A lower bound on the ⁴P energy of Zr³⁵⁺, starting from three moments of the distance between electrons

In Zr³⁵⁺, N = 5 electrons move around a fixed nucleus of charge Z = 40. In atomic units their nonrelativistic Hamiltonian is H = Σ h_i + Σ 1/r_ij, with h = −½∇² − Z/r and the second sum over the 10 pairs. We bound E, the lowest energy with total spin S = 3/2, orbital angular momentum L = 1 and even parity, in the continuum and not just in a basis set. H conserves those and the z components of S and L, so we fix them all. States and levels of H always mean those of this sector. Working is shown rounded, but the final bounds have been verified in interval arithmetic from the exact integrals. Bounds on E are rounded outwards, and the windows between them come from the printed numbers. Some other working uses unrounded values, so its last digits may not match, and a number printed as zero may only be small.

Shells and pairs
The levels of h are −Z²/2n², which is −800 for the K shell (1s) and −200 for the L shell (2s and 2p). Call everything orthogonal to them external, or X. There h ≥ −Z²/18 = −88.9. The lowest occupation of the shells is K²L³, with a one-electron energy of −(11/8)Z² = −2200. Its only ⁴P term comes from the configuration 1s² 2s 2p².

The mean of any function of r₁₂ in a pair state is a combination of the direct and exchange radial integrals F^k and G^k of its k-th Legendre component. For Z = 1 these are:
integral | r₁₂ | 1/r₁₂ | 1/r₁₂²
F⁰(1s,1s) | 35/16 | 5/8 | 2/3
F⁰(1s,2s) | 1007/162 | 17/81 | 0.09007
G⁰(1s,2s) | −896/19683 | 16/729 | 512/10935
F⁰(1s,2p) | 2549/486 | 59/243 | 0.08833
G¹(1s,2p) | −896/2187 | 112/2187 | 256/3645
F⁰(2s,2s) | 2167/256 | 77/512 | 4/105
F⁰(2s,2p) | 2001/256 | 83/512 | 17/420
G¹(2s,2p) | −837/256 | 45/512 | 3/56
F⁰(2p,2p) | 1815/256 | 93/512 | 11/210
F²(2p,2p) | −165/256 | 45/512 | 2/21

They scale as 1/Z, Z and Z². Here are the pair states at Z = 40, with the mean number of pairs that the ⁴P term has in each.
pair | number | integrals | ⟨r₁₂⟩ | ⟨1/r₁₂⟩ | ⟨1/r₁₂²⟩
1s² ¹S | 1 | F⁰ | 0.05469 | 25.00 | 1067
1s2s ¹S | 1/2 | F⁰ + G⁰ | 0.1543 | 9.273 | 219.0
1s2s ³S | 3/2 | F⁰ − G⁰ | 0.1565 | 7.517 | 69.19
1s2p ¹P° | 1 | F⁰ + (1/3)G¹ | 0.1277 | 10.39 | 178.8
1s2p ³P° | 3 | F⁰ − (1/3)G¹ | 0.1345 | 9.029 | 103.9
2s² ¹S | 0 | F⁰ | 0.2116 | 6.016 | 60.95
2s2p ¹P° | 0 | F⁰ + (1/3)G¹ | 0.1682 | 7.656 | 93.33
2s2p ³P° | 2 | F⁰ − (1/3)G¹ | 0.2227 | 5.312 | 36.19
2p² ¹S | 0 | F⁰ + (2/5)F² | 0.1708 | 8.672 | 144.8
2p² ³P | 1 | F⁰ − (1/5)F² | 0.1805 | 6.562 | 53.33
2p² ¹D | 0 | F⁰ + (1/25)F² | 0.1766 | 7.406 | 89.90
The pairs 2s² ¹S and 2p² ¹S have the same symmetry. The element between them, −G¹(2s,2p)/√3, is 0.04719 for r₁₂ and −2.030 for 1/r₁₂.

The upper bound
Summed over the pairs, the repulsion is 25.00 + (1/2)·9.273 + (3/2)·7.517 + 10.39 + 3·9.029 + 2·5.312 + 6.562 = 95.6, so the hydrogenic state has the energy −2104.4. With Z − q in place of Z in its orbitals, it has −(11/8)(Z² − q²) + 2.390(Z − q). That is least at q = 0.869, and gives E ≤ −2105.4. Hydrogenic orbitals with the separate charges 39.7 for 1s, 38.7 for 2s and 37.7 for 2p, made orthogonal in order of n, give E ≤ −2106.2.

A first lower bound
Bazley's inequality says that 1/r₁₂ ≥ Π(Π r₁₂ Π)⁻¹Π for any projector Π on pair states. For each pair we may choose Π according to where the other electrons are, since that commutes with everything that acts on the pair. Take Π to project on the KK, KL or LL pair states, whichever makes the number of K electrons 2. The resulting Hamiltonian conserves the occupation of the shells. With two K electrons, each pair within the K and L shells keeps a repulsion of 1/⟨r₁₂⟩. The exception is 2s² ¹S with 2p² ¹S, whose 2 × 2 matrix has to be inverted. That gives them 5.036 and 6.239, with −1.391 between them. All other pairs keep nothing.

In K²L³ the repulsion kept is 18.29 + (1/2)·6.482 + (3/2)·6.388 + 7.830 + 3·7.433 + 2·4.491 + 5.541 = 75.8, which gives an energy of −2124.2. In K²L²X, the K and L electrons must have spin 1. Of such terms, 1s² 2s 2p ³P° keeps the least repulsion, 18.29 + (1/2)·6.482 + (3/2)·6.388 + (1/2)·7.830 + (3/2)·7.433 + 4.491 = 50.7. In the same way, each other occupation that occurs in the sector has a floor under its energy.
occupation | one-electron energy ≥ | lowest term | repulsion kept | floor
K²L²X | −2088.9 | 1s² 2s 2p ³P° | 50.7 | −2038.2
K²LX² | −1977.8 | 1s² 2s ²S | 31.1 | −1946.7
KL⁴ | −1600.0 | – | 0 | −1600.0
KL³X | −1488.9 | – | 0 | −1488.9
KL²X² | −1377.8 | – | 0 | −1377.8
L⁵ | −1000.0 | – | 0 | −1000.0
L⁴X | −888.9 | – | 0 | −888.9
L³X² | −777.8 | – | 0 | −777.8
Of the remaining occupations that symmetry doesn't rule out, K²X³ has the lowest floor, −1848.4.
Every floor is higher, so E ≥ −2124.3.

Spending the spare energy
The other occupations have energy to spare, and we can trade it for more repulsion in the lowest one. Write V = 1/r₁₂, W = Π(Π r₁₂ Π)⁻¹Π and Q = 1 − Π. Bazley's inequality loses Δ = ΠVΠ − W. For any operator Y, expanding (1 − r₁₂Y)†V(1 − r₁₂Y) ≥ 0 gives V ≥ Y + Y† − Y†r₁₂Y. With Y = (1 − τ)W + τVΠ, that is V ≥ ΠVΠ − (1 − τ)²Δ + τ(QVΠ + ΠVQ). The last term takes the pair out of Π, and we remove it by completing a square with any κ > 0:
V ≥ ΠVΠ − (1 − τ)²Δ − τ²σ²/κ − κQ, where σ² = ΠV²Π − (ΠVΠ)².
The best τ is Δκ/(Δκ + σ²), which recovers τΔ. In return, a pair that is outside Π now attracts with strength κ. We use this only where the other electrons' shells are those of K²L³ less a pair in Π, with its own κ and τ for KK, KL and LL pairs, and keep Bazley's inequality elsewhere.

For example, 1s2p ³P° has Δ = 9.029 − 1/0.1345 = 1.60 and σ² = 103.9 − 9.029² = 22.3. For small κ a class of pairs recovers about κΔ²/σ². Q can be divided as well. Let a pair with both electrons external pay κ′ in place of κ. If σ′² is the share of σ² that comes from such states, then σ²/κ becomes (σ² − σ′²)/κ + σ′²/κ′. Finding σ′² takes further exact integrals, beyond the three moments. Summed over the pairs:
pairs | Δ | σ² | σ′² | Δ²/σ²
KK | 6.71 | 442 | 307 | 0.10
KL | 10.4 | 223 | 82.7 | 0.49
LL | 2.66 | 26.2 | 10.9 | 0.27

Each other occupation pays for every pair whose removal leaves the same shells as removing a pair from K²L³. Its spare energy, the height of its floor above −2124.2, has to cover both that payment and the gain in the bound.
occupation | spare energy | payment
K²L²X | 86.0 | 2κ_KL + 2κ_LL
K²LX² | 177.6 | κ′_LL
KL⁴ | 524.2 | 4κ_KK + 6κ_KL
KL³X | 635.3 | κ_KK + 3κ_KL
KL²X² | 746.5 | κ′_KL
L⁵ | 1124 | 10κ_KK
L⁴X | 1235 | 4κ_KK
L³X² | 1346 | κ′_KK

The occupation with the least to spare for each payment is K²L²X. A unit of its spare energy buys at first 0.49/2 = 0.24 from KL pairs or 0.27/2 = 0.14 from LL pairs, if κ′ = κ. It pays nothing for KK pairs, so only the other occupations limit κ_KK. We optimize the prices in several forms, to two digits, and note which occupation has the least left over.
form | κ_KK | κ_KL | κ_LL | κ′_KK | κ′_KL | κ′_LL | least left over | gain
all equal | 19 | 19 | 19 | 19 | 19 | 19 | K²L²X | 8.2
only KK pairs | 110 | 0 | 0 | 110 | 0 | 0 | L⁵ | 4.2
only KK and KL pairs | 72 | 37 | 0 | 72 | 37 | 0 | K²L²X | 10.1
only KK and LL pairs | 110 | 0 | 39 | 110 | 0 | 39 | K²L²X | 6.3
κ′ = κ in each class | 87 | 27 | 10 | 87 | 27 | 10 | K²L²X | 11.0
all free | 87 | 27 | 9 | 1300 | 730 | 160 | K²L²X | 13.8

The proof
KK pairs: σ²/κ is 135/87 + 307/1300 = 1.79, so take τ = 0.79 ≈ 6.71/(6.71 + 1.79). The loss is 0.21²·6.71 + 0.79²·1.79 = 1.41.
KL pairs: σ²/κ is 141/27 + 82.7/730 = 5.32, so take τ = 0.66 ≈ 10.4/(10.4 + 5.32). The loss is 0.34²·10.4 + 0.66²·5.32 = 3.52.
LL pairs: σ²/κ is 15.3/9 + 10.9/160 = 1.77, so take τ = 0.60 ≈ 2.66/(2.66 + 1.77). The loss is 0.40²·2.66 + 0.60²·1.77 = 1.06.
So K²L³ keeps a repulsion of 95.6 − 6.0 = 89.6, for an energy of −2110.4. After paying, the lowest other floors are −2038.2 − 2·27 − 2·9 = −2110.2 for K²L²X, −1600.0 − 4·87 − 6·27 = −2110.0 for KL⁴ and −1377.8 − 730 = −2107.8 for KL²X².

Result
−2110.5 ≤ E ≤ −2106.2. The window of 4.3 is 4.5% of the hydrogenic state's repulsion, where Bazley's inequality alone left 18.1.